Building the Kantorovich potential of three electrons on 13 sites of a triangular lattice

A finite lattice model has three electrons, at most one per site. Along two unit vectors at 60°, the sites are A (4,0), B (5,0), C (4,1), D (5,1), E (3,2), F (4,2), G (2,3), H (4,3), J (5,3), K (0,4), L (1,4), M (3,4), P (4,4):

      A B
       C D
      E F
     G   H J
  K L   M P

The gate-screened pair energy 100(1/r − 1/√(r² + 16)) is rounded to w = 76, 35, 28, 17, 13, 10, 9, 7, 6, 5 at squared distances r² = 1, 3, 4, 7, 9, 12, 13, 16, 19, 21. The mean occupations are ρ = A 0.1, B 0.3, C 0.4, D 0.2, E 0.2, F 0.4, G 0.4, H 0.1, J 0.1, K 0.2, L 0.2, M 0.1, P 0.3. A plan is a mixture of configurations (lists of occupied sites) with these means, and V is the least mean repulsion of any plan. No quantum state with these occupations has less.

The pair energies are
   B  C  D  E  F  G  H  J  K  L  M  P
A 76 76 35 35 28 17 13  9  7  9  9  7
B    76 76 28 35 13 17 13  5  7 10  9
C       76 76 76 28 28 17  9 13 17 13
D          35 76 17 35 28  6  9 17 17
E             76 76 35 17 17 28 28 17
F                35 76 35 10 17 35 28
G                   28 13 35 76 35 17
H                      76  9 17 76 76
J                          5  9 35 76
K                            76 13  7
L                               28 13
M                                  76

Given any potential u on the sites, call a configuration's repulsion minus its sum of u its net energy. If c is the lowest of the 286 net energies, averaging gives V ≥ c + Σ u_i ρ_i. Start from the potential of ρ less the one unit of charge nearest the site (its own first), rounded: u = A 33, B 34, C 71, D 56, E 71, F 71, G 47, H 48, J 29, K 16, L 26, M 42, P 26. The lowest is CKM, with c = 39 − 71 − 16 − 42 = −90, so V ≥ −90 + 142.6 = 52.6.

If every lowest configuration has at most k electrons in a set S, but ρ(S) > k, raising u on S by δ gains δ(ρ(S) − k), until a fuller configuration ties. Each step scans many sets for an S with a large gain. It lists the configurations that are lowest, then one that ties with them soonest and its present net energy.
1. S = ABF has ρ = 0.8 but gets none from CKM. AFL has 2 there, at 54 − 33 − 71 − 26 = −76, so δ = 14/2 = 7. Now u = (40, 41, 71, 56, 71, 78, 47, 48, 29, 16, 26, 42, 26), c = −90, V ≥ 58.2.
2. S = BCDFP has ρ = 1.6 but gets 1 from AFL, CKM. BFL has 2 there, at 59 − 41 − 78 − 26 = −86, so δ = 4. Now u = (40, 45, 75, 60, 71, 82, 47, 48, 29, 16, 26, 42, 30), c = −94, V ≥ 60.6.
3. S = DEFGHJK has ρ = 1.6 but gets 1 from AFL, BFL, CGP, CKM. AFK has 2 there, at 45 − 40 − 82 − 16 = −93, so δ = 1. Now u = (40, 45, 75, 61, 72, 83, 48, 49, 30, 17, 26, 42, 30), c = −95, V ≥ 61.2.
4. S = DFGH has ρ = 1.1 but gets at most 1 from AFK, AFL, BFK, BFL, CGJ, CGP, CHK, CKM, DEM. BFG has 2 there, at 83 − 45 − 83 − 48 = −93, so δ = 2. Now u = (40, 45, 75, 63, 72, 85, 50, 51, 30, 17, 26, 42, 30), c = −97, V ≥ 61.4.
5. S = DFHJP has ρ = 1.1 but gets 1 from AFK, AFL, BFG, BFK, BFL, CGJ, CGP, CHK, DEM. DEP has 2 there, at 69 − 63 − 72 − 30 = −96, so δ = 1. Now u = (40, 45, 75, 64, 72, 86, 50, 52, 31, 17, 26, 42, 31), c = −98, V ≥ 61.5.

The lowest configurations can now be mixed into ρ, and such a plan attains the bound:
probability | configuration | repulsion | sum of u
0.2 | BFL | 35 + 7 + 17 = 59 | 157
0.2 | CGP | 28 + 13 + 17 = 58 | 156
0.1 | AFK | 28 + 7 + 10 = 45 | 143
0.1 | BFG | 35 + 13 + 35 = 83 | 181
0.1 | CGJ | 28 + 17 + 13 = 58 | 156
0.1 | CHK | 28 + 9 + 9 = 46 | 144
0.1 | DEM | 35 + 17 + 28 = 80 | 178
0.1 | DEP | 35 + 17 + 17 = 69 | 167
Hence V = 0.2·59 + 0.2·58 + 0.1·45 + 0.1·83 + 0.1·58 + 0.1·46 + 0.1·80 + 0.1·69 = 61.5, which is 80.44 below the mean field, Σ_{i<j} w_ij ρ_i ρ_j = 141.94. Relative to that 80.44, the gap was 11% initially, 4.1% after step 1, 0.37% after step 3 and 0.12% after step 4.